Sharing out the kinetic energy in H₇⁶⁺ as a piece of the body-centred cubic lattice

Nuclei 1–7, each of charge 1, are fixed at (0,1,1), (1,0,0), (1,0,2), (2,1,1), (2,3,1), (3,2,0) and (3,2,2), in units of 3/√3. An electron in ℝ³, at distances r₁, …, r₇ from them, has H = −½Δ − 1/r₁ − … − 1/r₇ in atomic units. How well do fragments of fewer than 7 nuclei bound its ground energy E from below?

Bounds are rounded outwards (lower ones down, upper ones up). Gaps, and the percentages of them closed, come from the printed bounds.

The point group C₂v makes the sites within {1,5} and {2,3,6,7} equivalent. The distances are
site | to 1 | to 2 | to 3 | to 4 | to 5 | to 6 | to 7
1 | 0 | 3 | 3 | 3.46 | 4.90 | 5.74 | 5.74
2 | 3 | 0 | 3.46 | 3 | 5.74 | 4.90 | 6
4 | 3.46 | 3 | 3 | 0 | 3.46 | 3 | 3

If H is an average of Hamiltonians with charges on fewer sites, E is at least the average of their ground energies, since H's ground state is a trial state for each of these fragments. If each fragment's weight is shared among its images under C₂v, it's enough to match the total charges 2 on {1,5}, 4 on {2,3,6,7} and 1 on {4}. Single atoms do best with charge 7 each and the weights 2/7, 4/7 and 1/7, which gives E ≥ −24.5. For more sites, a search with linear programs picks weights, and charges in steps of 0.5. Beyond pairs it skips some sets of sites, favouring the most spread out. Pairs are certified in spheroidal coordinates, larger fragments by Birman–Schwinger.

With nearest-neighbour pairs:
−½Δ − 3/r₁ − 4/r₂ (sites 3 apart) ≥ −9.01, weight 2/3
−½Δ − 4/r₂ − 3/r₄ (sites 3 apart) ≥ −9.01, weight 1/3
The charges add up: (2/3)(3) = 2 on {1,5}; (2/3)(4) + (1/3)(4) = 4 on {2,3,6,7}; (1/3)(3) = 1 on {4}. So E ≥ −(2/3)(9.01) − (1/3)(9.01) ≥ −9.01.

With all pairs:
−½Δ − 3.5/r₁ − 3.5/r₄ (sites 3.46 apart) ≥ −7.14, weight 2/7
−½Δ − 3.5/r₁ − 3.5/r₆ (sites 5.74 apart) ≥ −6.74, weight 2/7
−½Δ − 3.5/r₂ − 3.5/r₇ (sites 6 apart) ≥ −6.71, weight 3/7
The charges add up: (2/7)(3.5) + (2/7)(3.5) = 2 on {1,5}; (2/7)(3.5) + (3/7)(7) = 4 on {2,3,6,7}; (2/7)(3.5) = 1 on {4}. So E ≥ −(2/7)(7.14) − (2/7)(6.74) − (3/7)(6.71) ≥ −6.85.

With triples:
−½Δ − 2.5/r₁ − 2.5/r₄ − 2.5/r₅ (sites 3.46, 4.90, 3.46 apart) ≥ −4.62, weight 2/5
−½Δ − 2/r₂ − 2/r₃ − 2/r₆ (sites 3.46, 4.90, 6 apart) ≥ −3.05, weight 1/3
−½Δ − 2.5/r₂ − 2.5/r₃ − 2.5/r₆ ≥ −4.48, weight 4/15
The charges add up: (2/5)(5) = 2 on {1,5}; (1/3)(6) + (4/15)(7.5) = 4 on {2,3,6,7}; (2/5)(2.5) = 1 on {4}. So E ≥ −(2/5)(4.62) − (1/3)(3.05) − (4/15)(4.48) ≥ −4.06.

With quadruples:
−½Δ − 2/r₁ − 2/r₂ − 2/r₄ − 2/r₅ (sites 3, 3.46, 4.90, 3, 5.74, 3.46 apart) ≥ −3.95, weight 1/2
−½Δ − 1.5/r₂ − 1.5/r₃ − 1.5/r₆ − 1.5/r₇ (sites 3.46, 4.90, 6, 6, 4.90, 3.46 apart) ≥ −2.20, weight 1/2
The charges add up: (1/2)(4) = 2 on {1,5}; (1/2)(2) + (1/2)(6) = 4 on {2,3,6,7}; (1/2)(2) = 1 on {4}. So E ≥ −(1/2)(3.95) − (1/2)(2.20) ≥ −3.08.

All 7 nuclei together, with 12 Sturmian shells each, give −2.4571 ≤ E ≤ −2.4477 in 3.0 s. Gaps are measured from −2.4477.
fragments | site sets tried | lower | gap/(−E) | previous gap closed | added time
atoms | 3 | −24.5 | 901% | – | –
nearest-neighbour pairs | 2 | −9.01 | 268% | 70% | 0.3 s
all pairs | 8 | −6.85 | 180% | 33% | 0.3 s
triples | 7 | −4.06 | 66% | 63% | 16 s
quadruples | 8 | −3.08 | 26% | 61% | 23 s

By weight, the chosen pairs are 5.20 apart, against 4.17 over all 21 pairs. Searching again without one pair and its equivalents takes −6.85 to −6.90 for {2,7}, −6.90 for {1,4} and −6.86 for {1,6}. The pair bound lets each fragment choose its own state, with these uncertified moments:
state | ⟨−½Δ⟩ | ⟨1/r⟩ at 1,5 | ⟨1/r⟩ at 2,3,6,7 | ⟨1/r⟩ at 4
{1,4}, charges 3.5, 3.5 | 6.11 | 1.89 | – | 1.89
{1,6}, charges 3.5, 3.5 | 6.12 | 1.84 | 1.84 | –
{2,7}, charges 3.5, 3.5 | 6.12 | – | 1.83 | –
all 7 | 0.48 | 0.321 | 0.347 | 0.899
On average they pay 6.12 of kinetic energy for 13.0 of attraction, where the real state pays 0.48 for 2.9.

The nuclei repel by at least 5.463, so the −4.06 from triples, unlike the atoms' bound, puts this geometry above −0.5, the energy of hydrogen and 6 distant bare nuclei.